Ground-state bootstrap of coupled anharmonic modes

On the whole of ℝ², with ħ = 1, H = ½(p_x² + p_y²) + V and
  V = −x² + 0.25x⁴ + 2y² − x²y + 2x²y².
Bound the ground energy E₀ on both sides.

Bounds, including derived ones, are rounded outwards (lower ones down, upper ones up). Widths, growth factors and percentages come from the printed numbers, and keep two significant digits.

The ground state is invariant under x → −x. The partial derivatives of V are
  V_x = x³ + 4xy² − 2xy − 2x
  V_y = 4x²y − x² + 4y
Stationarity, ⟨[H, O]⟩ = 0, gives
  O = xp_x: ⟨p_x²⟩ = ⟨x⁴⟩ + 4⟨x²y²⟩ − 2⟨x²y⟩ − 2⟨x²⟩
  O = yp_y: ⟨p_y²⟩ = 4⟨x²y²⟩ − ⟨x²y⟩ + 4⟨y²⟩
  O = p_y: 4⟨x²y⟩ − ⟨x²⟩ + 4⟨y⟩ = 0
So E₀ = ⟨ε⟩, with ε = 0.75x⁴ + 6x²y² − 2.5x²y − 2x² + 4y².

Every state has ⟨O†O⟩ ≥ 0, and the ground state also has ⟨O†[H, O]⟩ ≥ 0, as O cannot lower its energy. For O = ∂_x + W, with a polynomial W, these are ⟨P⟩ ≥ 0 and ⟨N⟩ ≥ 0, where
  P = xV_x + W² − W_x, N = ½V_xx − 2WV_x + 0.5|∇W|², and likewise in the other variables.

From below:
  O = ∂_x + 0.2x − 0.1xy: P₁ = x⁴ + 4.01x²y² − 2.04x²y − 1.96x² + 0.1y − 0.2
  O = ∂_y + 1.9y − 0.1x²: P₂ = 0.01x⁴ + 4x²y² − 1.38x²y + 7.61y² − 1.9
  ε − 0.5P₁ − 0.5P₂ = 0.245x⁴ + 1.995x²y² − 0.79x²y − 1.02x² + 0.195y² − 0.05y + 1.05
This equals −0.23 + Σ vᵀGv, where the positive pivots of G's Gaussian elimination show that it is a sum of squares:
  v = (x², y, 1), G = [0.245, −0.005, −0.549; −0.005, 0.195, −0.025; −0.549, −0.025, 1.28], pivots ≈ 0.25, 0.19, 0.043
  v = (xy, x), G = [1.995, −0.39; −0.39, 0.078], pivots ≈ 2.0, 0.0018
Hence E₀ ≥ −0.23.

From above:
  O = ∂_x + 2.4x: N₃ = −4.8x⁴ − 19.2x²y² + 9.6x²y + 11.1x² + 2y² − y + 1.88
  O = ∂_y + 3.6y: N₄ = −28.8x²y² + 7.2x²y + 2x² − 28.8y² + 8.48
  −ε − 0.16N₃ − 0.15N₄ − 0.04V_y = 0.018x⁴ + 1.392x²y² − 0.276x²y − 0.036x² − 1.5728
This equals −1.63 + Σ vᵀGv:
  v = (x², 1), G = [0.018, −0.028; −0.028, 0.0572], pivots ≈ 0.018, 0.014
  v = (xy, x), G = [1.392, −0.138; −0.138, 0.02], pivots ≈ 1.4, 0.0063
Hence E₀ ≤ 1.63.

Give weight 1 to x and y and weight 2 to each momentum. Both conditions, for all O up to a total weight, and stationarity, for products of two such O, form a semidefinite program in the moments. Its least and greatest ⟨H⟩ bound E₀, and its duals are checked exactly. The width between the bounds is relative to the zero-point energy, E₀ − min V ≈ 2.20.

constraints | free moments | lower | upper | width | seconds
⟨V⟩ with position moments only | 8 | −1.1793 | none | — | 0.05
weight 2, without ⟨O†[H, O]⟩ ≥ 0 | 7 | −0.13 | none | — | 0.06
weight 2 (8 operators) | 9 | −0.13 | 1.57 | 0.77 | 0.09
weight 3 (16 operators) | 19 | 0.996 | 1.21 | 0.097 | 0.2
weight 4 (30 operators) | 29 | 1.01721 | 1.050 | 0.015 | 0.4
weight 5 (50 operators) | 47 | 1.0175507 | 1.01767 | 5.4×10⁻⁵ | 2
weight 6 (80 operators) | 64 | 1.01755299 | 1.01755328 | 1.3×10⁻⁷ | 7

Trial states give E₀ ≤ 1.056 (Hartree product) and E₀ ≤ 1.01755304 (44 oscillator states a variable). The bootstrap's upper bound passes the first at weight 4.

With constraints left out at weight 5, each bound's distance from the opposite end of the best interval, [1.01755299, 1.01755304], grows by the factor in brackets:

restriction | lower | upper
momenta appear in no product | 0.988 (×13000) | 1.31 (×2500)
no product of two momenta | 1.01727 (×120) | 1.032 (×120)
no O above weight 2 mixes variables | 0.987 (×13000) | 1.17 (×1300)
⟨O†O⟩ only to weight 4 | 1.017523 (×13) | 1.0207 (×27)
no O of weight 5 acts on y | 1.01723 (×140) | 1.0276 (×86)

The same constraints bound other means. The further columns are uncertified.

mean of | certified at weight 5 | a loose optimum at weight 2, without ⟨O†[H, O]⟩ ≥ 0 | Hartree product state
y | [0.09836, 0.09839] | 0.17 | 0.11
x² | [0.88153, 0.88173] | 2.27 | 0.84
y² | [0.20468, 0.20470] | 0.28 | 0.20
x²y² | [0.15873, 0.15878] | 0.069 | 0.17
x⁴ | [1.75264, 1.75317] | 5.18 | 1.59
p_x² | [0.38049, 0.38071] | 0.11 | 0.38

The covariance of x² and y² is in [−0.02177, −0.02165], so they are anticorrelated. O = x + 0.05xy − 0.07x³ − 0.05xy² has zero mean, ⟨O[H, O]⟩ ≤ 0.3502 and ⟨O²⟩ ≥ 0.6568, so E₁ − E₀ ≤ 0.534 (diagonalization gives 0.528). A Gaussian with variances 0.65 and 0.19, centred at (0, 0.1), gives E₀ ≤ 1.1121, above the best upper bound by 4.3% of the zero-point energy.